Ground-state bootstrap of a ring of quartic oscillators

On the whole of ℝ⁴, with ħ = 1, H = ½(p_x² + p_y² + p_z² + p_w²) + V and
  V = (x² + y² + z² + w²) + 0.5(x⁴ + y⁴ + z⁴ + w⁴) + 0.1[(x − w)⁴ + (x − y)⁴ + (y − z)⁴ + (z − w)⁴].
Bound the ground energy E₀ on both sides.

Bounds, including derived ones, are rounded outwards (lower ones down, upper ones up). Widths, growth factors and percentages come from the printed numbers, and keep two significant digits.

Expanded, V = 0.7x⁴ − 0.4x³y − 0.4x³w + 0.6x²y² + 0.6x²w² − 0.4xy³ − 0.4xw³ + 0.7y⁴ − 0.4y³z + 0.6y²z² − 0.4yz³ + 0.7z⁴ − 0.4z³w + 0.6z²w² − 0.4zw³ + 0.7w⁴ + x² + y² + z² + w². The ground state is invariant under (x, y, z, w) → (−x, −y, −z, −w), (y, w) → (w, y), (x, z) → (z, x) and (x, y, z, w) → (y, x, w, z). The partial derivatives of V are
  V_x = 2.8x³ − 1.2x²y − 1.2x²w + 1.2xy² + 1.2xw² − 0.4y³ − 0.4w³ + 2x
  V_y = −0.4x³ + 1.2x²y − 1.2xy² + 2.8y³ − 1.2y²z + 1.2yz² − 0.4z³ + 2y
  V_z = −0.4y³ + 1.2y²z − 1.2yz² + 2.8z³ − 1.2z²w + 1.2zw² − 0.4w³ + 2z
  V_w = −0.4x³ + 1.2x²w − 1.2xw² − 0.4z³ + 1.2z²w − 1.2zw² + 2.8w³ + 2w
Stationarity, ⟨[H, O]⟩ = 0, gives
  O = xp_x: ⟨p_x²⟩ = 2.8⟨x⁴⟩ − 1.2⟨x³y⟩ − 1.2⟨x³w⟩ + 1.2⟨x²y²⟩ + 1.2⟨x²w²⟩ − 0.4⟨xy³⟩ − 0.4⟨xw³⟩ + 2⟨x²⟩
So E₀ = ⟨ε⟩, with ε = 2.1x⁴ − 1.2x³y − 1.2x³w + 1.8x²y² + 1.8x²w² − 1.2xy³ − 1.2xw³ + 2.1y⁴ − 1.2y³z + 1.8y²z² − 1.2yz³ + 2.1z⁴ − 1.2z³w + 1.8z²w² − 1.2zw³ + 2.1w⁴ + 2x² + 2y² + 2z² + 2w².

Every state has ⟨O†O⟩ ≥ 0, and the ground state also has ⟨O†[H, O]⟩ ≥ 0, as O cannot lower its energy. For O = ∂_x + W, with a polynomial W, these are ⟨P⟩ ≥ 0 and ⟨N⟩ ≥ 0, where
  P = xV_x + W² − W_x, N = ½V_xx − 2WV_x + 0.5|∇W|², and likewise in the other variables.

From below:
  O = ∂_x + 1.8x − 0.06y − 0.01z − 0.06w: P₁ = 2.8x⁴ − 1.2x³y − 1.2x³w + 1.2x²y² + 1.2x²w² − 0.4xy³ − 0.4xw³ + 5.24x² − 0.216xy − 0.036xz − 0.216xw + 0.0036y² + 0.0012yz + 0.0072yw + 0.0001z² + 0.0012zw + 0.0036w² − 1.8
  O = ∂_y − 0.06x + 1.8y − 0.06z − 0.01w: P₂ = −0.4x³y + 1.2x²y² − 1.2xy³ + 2.8y⁴ − 1.2y³z + 1.2y²z² − 0.4yz³ + 0.0036x² − 0.216xy + 0.0072xz + 0.0012xw + 5.24y² − 0.216yz − 0.036yw + 0.0036z² + 0.0012zw + 0.0001w² − 1.8
  O = ∂_z − 0.01x − 0.06y + 1.8z − 0.06w: P₃ = −0.4y³z + 1.2y²z² − 1.2yz³ + 2.8z⁴ − 1.2z³w + 1.2z²w² − 0.4zw³ + 0.0001x² + 0.0012xy − 0.036xz + 0.0012xw + 0.0036y² − 0.216yz + 0.0072yw + 5.24z² − 0.216zw + 0.0036w² − 1.8
  O = ∂_w − 0.06x − 0.01y − 0.06z + 1.8w: P₄ = −0.4x³w + 1.2x²w² − 1.2xw³ − 0.4z³w + 1.2z²w² − 1.2zw³ + 2.8w⁴ + 0.0036x² + 0.0012xy + 0.0072xz − 0.216xw + 0.0001y² + 0.0012yz − 0.036yw + 0.0036z² − 0.216zw + 5.24w² − 1.8
  ε − 0.5P₁ − 0.5P₂ − 0.5P₃ − 0.5P₄ = 0.7x⁴ − 0.4x³y − 0.4x³w + 0.6x²y² + 0.6x²w² − 0.4xy³ − 0.4xw³ + 0.7y⁴ − 0.4y³z + 0.6y²z² − 0.4yz³ + 0.7z⁴ − 0.4z³w + 0.6z²w² − 0.4zw³ + 0.7w⁴ − 0.62365x² + 0.2148xy + 0.0288xz + 0.2148xw − 0.62365y² + 0.2148yz + 0.0288yw − 0.62365z² + 0.2148zw − 0.62365w² + 3.6
This is 3.26 plus a sum of squares, whose exact Gram matrix has size 11.
Hence E₀ ≥ 3.26.

From above:
  O = ∂_x + 2.3x − 0.05y + 0.01z − 0.05w: N₅ = −12.88x⁴ + 5.8x³y − 0.056x³z + 5.8x³w − 5.64x²y² + 0.024x²yz − 0.24x²yw + 0.024x²zw − 5.64x²w² + 1.96xy³ − 0.024xy²z + 0.12xy²w + 0.12xyw² − 0.024xzw² + 1.96xw³ − 0.04y⁴ + 0.008y³z − 0.04y³w − 0.04yw³ + 0.008zw³ − 0.04w⁴ − 5x² − xy − 0.04xz − xw + 0.6y² + 0.6w² + 3.64755
  O = ∂_y − 0.05x + 2.3y − 0.05z + 0.01w: N₆ = −0.04x⁴ + 1.96x³y − 0.04x³z + 0.008x³w − 5.64x²y² + 0.12x²yz − 0.024x²yw + 5.8xy³ − 0.24xy²z + 0.024xy²w + 0.12xyz² − 0.04xz³ − 12.88y⁴ + 5.8y³z − 0.056y³w − 5.64y²z² + 0.024y²zw + 1.96yz³ − 0.024yz²w − 0.04z⁴ + 0.008z³w + 0.6x² − xy − 5y² − yz − 0.04yw + 0.6z² + 3.64755
  O = ∂_z + 0.01x − 0.05y + 2.3z − 0.05w: N₇ = 0.008xy³ − 0.024xy²z + 0.024xyz² − 0.056xz³ + 0.024xz²w − 0.024xzw² + 0.008xw³ − 0.04y⁴ + 1.96y³z − 0.04y³w − 5.64y²z² + 0.12y²zw + 5.8yz³ − 0.24yz²w + 0.12yzw² − 0.04yw³ − 12.88z⁴ + 5.8z³w − 5.64z²w² + 1.96zw³ − 0.04w⁴ − 0.04xz + 0.6y² − yz − 5z² − zw + 0.6w² + 3.64755
  O = ∂_w − 0.05x + 0.01y − 0.05z + 2.3w: N₈ = −0.04x⁴ + 0.008x³y − 0.04x³z + 1.96x³w − 0.024x²yw + 0.12x²zw − 5.64x²w² + 0.024xyw² − 0.04xz³ + 0.12xz²w − 0.24xzw² + 5.8xw³ + 0.008yz³ − 0.024yz²w + 0.024yzw² − 0.056yw³ − 0.04z⁴ + 1.96z³w − 5.64z²w² + 5.8zw³ − 12.88w⁴ + 0.6x² − xw − 0.04yw + 0.6z² − zw − 5w² + 3.64755
  −ε − 0.24N₅ − 0.24N₆ − 0.24N₇ − 0.24N₈ = 1.0104x⁴ − 0.66432x³y + 0.03264x³z − 0.66432x³w + 0.9072x²y² − 0.03456x²yz + 0.06912x²yw − 0.03456x²zw + 0.9072x²w² − 0.66432xy³ + 0.06912xy²z − 0.03456xy²w − 0.03456xyz² − 0.03456xyw² + 0.03264xz³ − 0.03456xz²w + 0.06912xzw² − 0.66432xw³ + 1.0104y⁴ − 0.66432y³z + 0.03264y³w + 0.9072y²z² − 0.03456y²zw − 0.66432yz³ + 0.06912yz²w − 0.03456yzw² + 0.03264yw³ + 1.0104z⁴ − 0.66432z³w + 0.9072z²w² − 0.66432zw³ + 1.0104w⁴ − 1.088x² + 0.48xy + 0.0192xz + 0.48xw − 1.088y² + 0.48yz + 0.0192yw − 1.088z² + 0.48zw − 1.088w² − 3.501648
This is −4.23 plus a sum of squares, whose exact Gram matrix has size 11.
Hence E₀ ≤ 4.23.

Give weight 1 to x, y, z and w and weight 2 to each momentum. Both conditions, for all O up to a total weight, and stationarity, for products of two such O, form a semidefinite program in the moments. Its least and greatest ⟨H⟩ bound E₀, and its duals are checked exactly. The width between the bounds is relative to the zero-point energy, E₀ − min V ≈ 3.63.

constraints | free moments | lower | upper | width | seconds
⟨V⟩ with position moments only | 11 | 0 | none | — | 0.04
weight 2, without ⟨O†[H, O]⟩ ≥ 0 | 11 | 3.27 | none | — | 0.05
weight 2 (19 operators) | 11 | 3.27 | 4.18 | 0.25 | 0.09
weight 3 (55 operators) | 32 | 3.6310 | 3.657 | 0.0072 | 0.4
weight 4 (140 operators) | 77 | 3.6324920 | 3.63268 | 5.2×10⁻⁵ | 1
weight 5 (316 operators) | 174 | 3.63249677 | 3.63249688 | 3.0×10⁻⁸ | 19

Trial states give E₀ ≤ 3.651 (Hartree product) and E₀ ≤ 3.63249680 (15 oscillator states a variable). The bootstrap's upper bound passes the first at weight 4.

With constraints left out at weight 4, each bound's distance from the opposite end of the best interval, [3.63249677, 3.63249680], grows by the factor in brackets:

restriction | lower | upper
momenta appear in no product | 3.6266 (×1200) | 4.14 (×2800)
no product of two momenta | 3.632451 (×9.5) | 3.63268 (×1.0)
no O above weight 2 mixes variables | 3.605 (×5700) | 3.677 (×240)
⟨O†[H, O]⟩ ≥ 0 only to weight 3, stationarity kept | 3.6310 (×310) | 3.657 (×130)
⟨O†O⟩ only to weight 3 | 3.6312 (×270) | 3.6366 (×22)

The same constraints bound other means. The further columns are uncertified.

mean of | certified at weight 4 | a loose optimum at weight 2, without ⟨O†[H, O]⟩ ≥ 0 | Hartree product state
x² | [0.24114, 0.24123] | 0.28 | 0.24
xy | [0.01418, 0.01423] | 0.010 | 0 within 10⁻⁴
yw | [0.002519, 0.002553] | 0.0028 | 0 within 10⁻⁴
x⁴ | [0.16563, 0.16575] | 0.089 | 0.16
p_x² | [1.05001, 1.05013] | 0.91 | 1.06

The covariance of x and y is in [0.01418, 0.01423], so they are correlated. A Gaussian with variances 0.23, 0.23, 0.23 and 0.23 gives E₀ ≤ 3.6653, above the best upper bound by 0.90% of the zero-point energy. The harmonic approximation min V + ½Σω, with min V ≈ 0 and ω ≈ 1.41, 1.41, 1.41, 1.41, gives 2.82, which is provably too low.